Ground state of a quantum graph with one independent loop and five Dirichlet ends

The wires are AB, AD, BC, CH, DE, DF, EG, FH, FI, HJ, HK, JL, JM, KN, AO, BO, CO, EO, KO of length 1. On each, the Hamiltonian is −d²/dx². At an end marked O, ψ = 0. At the vertices A to N, ψ is continuous and its outgoing slopes add up to zero. Bound the lowest level λ₁.

Bounds are rounded outwards (lower ones down, upper ones up), and the tabulated energies are rounded up. Gaps come from the printed bounds.

The total length is 19, and cutting EG, FI, HJ, JL, JM or KN would isolate a part from O, so rearrangement onto an interval with one free end gives λ₁ ≥ π²/1444 ≥ 0.00683.

The torsion function w solves −w″ = 1. Its vertex values, named after the vertices, obey Σ(own − neighbour's)/ℓ = Σℓ/2, summed over a vertex's wires, of lengths ℓ:

6A − 2B − 2D = 3
−2A + 6B − 2C = 3
−2B + 6C − 2H = 3
−2A + 6D − 2E − 2F = 3
−2D + 6E − 2G = 3
−2D + 6F − 2H − 2I = 3
−2E + 2G = 1
−C − F + 4H − J − K = 2
−2F + 2I = 1
−2H + 6J − 2L − 2M = 3
−2H + 6K − 2N = 3
−2J + 2L = 1
−2J + 2M = 1
−2K + 2N = 1

So (A, B, C, D, E, F, G, H, I, J, K, L, M, N) = (1158, 1027, 1338, 1862, 1321, 2522, 1516, 2402, 2717, 3377, 1591, 3572, 3572, 1786)/390.

wire | ℓ | w, with x from the first end | maximum | ∫w | ∫w²
AB | 1 | 193/65 + 32x/195 − x²/2 | 2.983 at x = 32/195 | 75/26 | 8.33
AD | 1 | 193/65 + 899x/390 − x²/2 | 4.774 at D | 3.955 | 15.92
BC | 1 | 79/30 + 253x/195 − x²/2 | 3.431 at C | 81/26 | 9.76
CH | 1 | 223/65 + 1259x/390 − x²/2 | 6.159 at H | 4.878 | 24.42
DE | 1 | 931/195 − 173x/195 − x²/2 | 4.774 at D | 4.164 | 17.50
DF | 1 | 931/195 + 57x/26 − x²/2 | 97/15 at F | 5.704 | 32.77
EG | 1 | 1321/390 + x − x²/2 | 3.887 at G | 3.721 | 13.86
FH | 1 | 97/15 + 5x/26 − x²/2 | 6.485 at x = 5/26 | 6.396 | 40.92
FI | 1 | 97/15 + x − x²/2 | 209/30 at I | 34/5 | 46.26
HJ | 1 | 1201/195 + 3x − x²/2 | 8.659 at J | 7.492 | 56.66
HK | 1 | 1201/195 − 308x/195 − x²/2 | 6.159 at H | 5.203 | 27.43
JL | 1 | 3377/390 + x − x²/2 | 9.159 at L | 8.992 | 80.88
JM | 1 | 3377/390 + x − x²/2 | 9.159 at M | 8.992 | 80.88
KN | 1 | 1591/390 + x − x²/2 | 4.579 at N | 4.413 | 19.50
AO | 1 | 193/65 − 321x/130 − x²/2 | 2.969 at A | 1.568 | 3.19
BO | 1 | 79/30 − 32x/15 − x²/2 | 79/30 at B | 7/5 | 2.54
CO | 1 | 223/65 − 381x/130 − x²/2 | 3.431 at C | 1.799 | 4.22
EO | 1 | 1321/390 − 563x/195 − x²/2 | 3.387 at E | 1.777 | 4.11
KO | 1 | 1591/390 − 698x/195 − x²/2 | 4.079 at K | 2.123 | 5.90

For a positive function, the least value of −w″/w is a lower bound (Barta), so λ₁ ≥ 1/max w ≥ 0.1091. As a trial state, w gives λ₁ ≤ ∫w/∫w² ≈ 85.38/495.1, at most 0.1725.

Grounding one more vertex (ψ = 0 there) gives a lowest level of at most λ₂. The new torsion function peaks at 101/12 for A, 8.407 for B, 347/48 for C, 7.544 for D, 8.567 for E, 6.037 for F, 8.885 for G, 3 for H, 7.506 for I, 4.586 for J, 7.049 for K, 5.382 for L, 5.382 for M and 8.205 for N. With H grounded it has A = 32/17, B = 99/68, C = 67/68, D = 183/68, E = 319/136, F = 319/136, G = 387/136, I = 387/136, J = 5/2, K = 1, L = 3, M = 3, N = 3/2 and peaks at L and at M, so Barta gives λ₂ ≥ 0.333.

With more digits, the energy of w is 85.377/495.06 ≈ 0.17246, and its variance is 19/495.06 − 0.17246² ≈ 0.00864. Temple's bound is 0.17246 − 0.00864/(0.333 − 0.17246), so λ₁ ≥ 0.1186, above Barta's 0.1091. Each further step solves −v″ = w and replaces w by v. The table gives its energy and variance, and Temple's bound both with λ₂ ≥ 0.333 and with λ₂ ≥ 0.419, which an exact count of levels proves.

step | upper | variance | lower, with 0.333 | with 0.419 | smaller gap/upper | time so far
1 | 0.1725 | 0.00864 | 0.1186 | 0.1374 | 20% | <1 ms
2 | 0.16106 | 0.000426 | 0.1585 | 0.1594 | 1.0% | 3 ms
3 | 0.15983 | 5.2×10⁻⁵ | 0.15952 | 0.15962 | 0.13% | 5 ms
4 | 0.1596572 | 7.35×10⁻⁶ | 0.159614 | 0.159628 | 0.018% | 8 ms